Kerr modes with pair hopping on a tetrahedron

The a are boson annihilation operators, with no limit on the numbers n = a†a. Enclose the lowest eigenvalue E₀ of
  (a) H = 4a₁†²a₁² + 5a₂†²a₂² + 5a₃†²a₃² + 5a₄†²a₄² − (12a₁² + a₂†²a₁² + a₃†²a₁² + a₄†²a₁² + a₃†²a₂² + a₄†²a₂² + a₄†²a₃² + h.c.)
  (b) H = −8a₁†a₁ − 8a₂†a₂ − 8a₃†a₃ − 8a₄†a₄ + 7a₁†²a₁² + 7a₂†²a₂² + 7a₃†²a₃² + 7a₄†²a₄² − (4a₁² + 4a₂² + 4a₃² + 4a₄² + 2a₂†²a₁² + 2a₃†²a₁² + 2a₄†²a₁² + 2a₃†²a₂² + 2a₄†²a₂² + 2a₄†²a₃² + h.c.)
  (c) H = −8a₁†a₁ − 8a₂†a₂ − 8a₃†a₃ − 8a₄†a₄ + 4a₁†²a₁² + 4a₂†²a₂² + 4a₃†²a₃² + 4a₄†²a₄² − (8a₁² + 2a₂² + 8a₃² + 8a₄² + a₂†²a₁² + a₃†²a₁² + a₄†²a₁² + a₃†²a₂² + a₄†²a₂² + a₄†²a₃² + h.c.)
  (d) H = −8a₁†a₁ − 8a₂†a₂ − 8a₃†a₃ − 8a₄†a₄ + 4a₁†²a₁² + 4a₂†²a₂² + 4a₃†²a₃² + 4a₄†²a₄² − (3a₁² + 3a₂² + 3a₃² + 3a₄² + a₂†²a₁² + a₃†²a₁² + a₄†²a₁² + a₃†²a₂² + a₄†²a₂² + a₄†²a₃² + h.c.)

(a) With |A|² = A†A, put each term that changes the n's into a square:
  (1/3)|a₁² − 3a₂²|² = (1/3)a₁†²a₁² + 3a₂†²a₂² − (a₂†²a₁² + h.c.)
  (1/3)|a₁² − 3a₃²|² = (1/3)a₁†²a₁² + 3a₃†²a₃² − (a₃†²a₁² + h.c.)
  (1/3)|a₁² − 3a₄²|² = (1/3)a₁†²a₁² + 3a₄†²a₄² − (a₄†²a₁² + h.c.)
  |a₂² − a₃²|² = a₂†²a₂² + a₃†²a₃² − (a₃†²a₂² + h.c.)
  |a₂² − a₄²|² = a₂†²a₂² + a₄†²a₄² − (a₄†²a₂² + h.c.)
  |a₃² − a₄²|² = a₃†²a₃² + a₄†²a₄² − (a₄†²a₃² + h.c.)
  3|−4 + a₁²|² = 48 + 3a₁†²a₁² − (12a₁² + h.c.)
Since a†²a² = n(n − 1), what is left is −48 and a function of each whole number n:
  nothing on site 1
  nothing on site 2
  nothing on site 3
  nothing on site 4
The squares are nonnegative, so adding all this gives E₀ ≥ −48.

For an upper bound, take coherent states with α = (2, 1.2, 1.2, 1.2), which replace each a and a† by its α. Then ⟨H⟩ = 4·16 + 5·2.0736 + 5·2.0736 + 5·2.0736 − 24·4 − 2·5.76 − 2·5.76 − 2·5.76 − 2·2.0736 − 2·2.0736 − 2·2.0736 = −47.8976.

Hence −48 ≤ E₀ ≤ −47.8976, a gap of 0.21% of the trial energy's depth below the vacuum (at 0).

(b) Take
  2|a₁² − a₂²|² = 2a₁†²a₁² + 2a₂†²a₂² − (2a₂†²a₁² + h.c.)
  2|a₁² − a₃²|² = 2a₁†²a₁² + 2a₃†²a₃² − (2a₃†²a₁² + h.c.)
  2|a₁² − a₄²|² = 2a₁†²a₁² + 2a₄†²a₄² − (2a₄†²a₁² + h.c.)
  2|a₂² − a₃²|² = 2a₂†²a₂² + 2a₃†²a₃² − (2a₃†²a₂² + h.c.)
  2|a₂² − a₄²|² = 2a₂†²a₂² + 2a₄†²a₄² − (2a₄†²a₂² + h.c.)
  2|a₃² − a₄²|² = 2a₃†²a₃² + 2a₄†²a₄² − (2a₄†²a₃² + h.c.)
  (1/2)|−8 + a₁²|² = 32 + (1/2)a₁†²a₁² − (4a₁² + h.c.)
  (1/2)|−8 + a₂²|² = 32 + (1/2)a₂†²a₂² − (4a₂² + h.c.)
  (1/2)|−8 + a₃²|² = 32 + (1/2)a₃†²a₃² − (4a₃² + h.c.)
  (1/2)|−8 + a₄²|² = 32 + (1/2)a₄†²a₄² − (4a₄² + h.c.)
What is left is −128 and
  (1/2)n₁(n₁ − 1) − 8n₁ ≥ −36, at n₁ = 8
  (1/2)n₂(n₂ − 1) − 8n₂ ≥ −36, at n₂ = 8
  (1/2)n₃(n₃ − 1) − 8n₃ ≥ −36, at n₃ = 8
  (1/2)n₄(n₄ − 1) − 8n₄ ≥ −36, at n₄ = 8
So E₀ ≥ −272.

For an upper bound, take coherent states with α = (2.8, 2.8, 2.8, 2.8). Then ⟨H⟩ = −8·7.84 − 8·7.84 − 8·7.84 − 8·7.84 + 7·61.4656 + 7·61.4656 + 7·61.4656 + 7·61.4656 − 8·7.84 − 8·7.84 − 8·7.84 − 8·7.84 − 4·61.4656 − 4·61.4656 − 4·61.4656 − 4·61.4656 − 4·61.4656 − 4·61.4656 = −255.8976.

Hence −272 ≤ E₀ ≤ −255.8976, a gap of 6.3% of the trial energy's depth below the vacuum (at 0).

(c) Take
  |a₁² − a₂²|² = a₁†²a₁² + a₂†²a₂² − (a₂†²a₁² + h.c.)
  |a₁² − a₃²|² = a₁†²a₁² + a₃†²a₃² − (a₃†²a₁² + h.c.)
  |a₁² − a₄²|² = a₁†²a₁² + a₄†²a₄² − (a₄†²a₁² + h.c.)
  |a₂² − a₃²|² = a₂†²a₂² + a₃†²a₃² − (a₃†²a₂² + h.c.)
  (1/20)|5a₂² − 4a₄²|² = (5/4)a₂†²a₂² + (4/5)a₄†²a₄² − (a₄†²a₂² + h.c.)
  |a₃² − a₄²|² = a₃†²a₃² + a₄†²a₄² − (a₄†²a₃² + h.c.)
  (2/3)|−12 + a₁²|² = 96 + (2/3)a₁†²a₁² − (8a₁² + h.c.)
  (1/4)|−8 + a₂²|² = 16 + (1/4)a₂†²a₂² − (2a₂² + h.c.)
  (2/3)|−12 + a₃²|² = 96 + (2/3)a₃†²a₃² − (8a₃² + h.c.)
  (4/5)|−10 + a₄²|² = 80 + (4/5)a₄†²a₄² − (8a₄² + h.c.)
What is left is −288 and
  (1/3)n₁(n₁ − 1) − 8n₁ ≥ −52, at n₁ = 12
  (1/2)n₂(n₂ − 1) − 8n₂ ≥ −36, at n₂ = 8
  (1/3)n₃(n₃ − 1) − 8n₃ ≥ −52, at n₃ = 12
  (2/5)n₄(n₄ − 1) − 8n₄ ≥ −44, at n₄ = 10
So E₀ ≥ −472.

For an upper bound, take coherent states with α = (3.2, 3, 3.2, 3.2). Then ⟨H⟩ = −8·10.24 − 8·9 − 8·10.24 − 8·10.24 + 4·104.8576 + 4·81 + 4·104.8576 + 4·104.8576 − 16·10.24 − 4·9 − 16·10.24 − 16·10.24 − 2·92.16 − 2·104.8576 − 2·104.8576 − 2·92.16 − 2·92.16 − 2·104.8576 = −445.0944.

Hence −472 ≤ E₀ ≤ −445.0944, a gap of 6.0% of the trial energy's depth below the vacuum (at 0).

(d) Take
  |a₁² − a₂²|² = a₁†²a₁² + a₂†²a₂² − (a₂†²a₁² + h.c.)
  |a₁² − a₃²|² = a₁†²a₁² + a₃†²a₃² − (a₃†²a₁² + h.c.)
  |a₁² − a₄²|² = a₁†²a₁² + a₄†²a₄² − (a₄†²a₁² + h.c.)
  |a₂² − a₃²|² = a₂†²a₂² + a₃†²a₃² − (a₃†²a₂² + h.c.)
  |a₂² − a₄²|² = a₂†²a₂² + a₄†²a₄² − (a₄†²a₂² + h.c.)
  |a₃² − a₄²|² = a₃†²a₃² + a₄†²a₄² − (a₄†²a₃² + h.c.)
  (3/7)|−7 + a₁²|² = 21 + (3/7)a₁†²a₁² − (3a₁² + h.c.)
  (3/7)|−7 + a₂²|² = 21 + (3/7)a₂†²a₂² − (3a₂² + h.c.)
  (3/7)|−7 + a₃²|² = 21 + (3/7)a₃†²a₃² − (3a₃² + h.c.)
  (3/7)|−7 + a₄²|² = 21 + (3/7)a₄†²a₄² − (3a₄² + h.c.)
What is left is −84 and
  (4/7)n₁(n₁ − 1) − 8n₁ ≥ −32, at n₁ = 7
  (4/7)n₂(n₂ − 1) − 8n₂ ≥ −32, at n₂ = 7
  (4/7)n₃(n₃ − 1) − 8n₃ ≥ −32, at n₃ = 7
  (4/7)n₄(n₄ − 1) − 8n₄ ≥ −32, at n₄ = 7
So E₀ ≥ −212.

For an upper bound, take coherent states with α = (2.5, 2.5, 2.5, 2.5). Then ⟨H⟩ = −8·6.25 − 8·6.25 − 8·6.25 − 8·6.25 + 4·39.0625 + 4·39.0625 + 4·39.0625 + 4·39.0625 − 6·6.25 − 6·6.25 − 6·6.25 − 6·6.25 − 2·39.0625 − 2·39.0625 − 2·39.0625 − 2·39.0625 − 2·39.0625 − 2·39.0625 = −193.75.

Hence −212 ≤ E₀ ≤ −193.75, a gap of 9.4% of the trial energy's depth below the vacuum (at 0).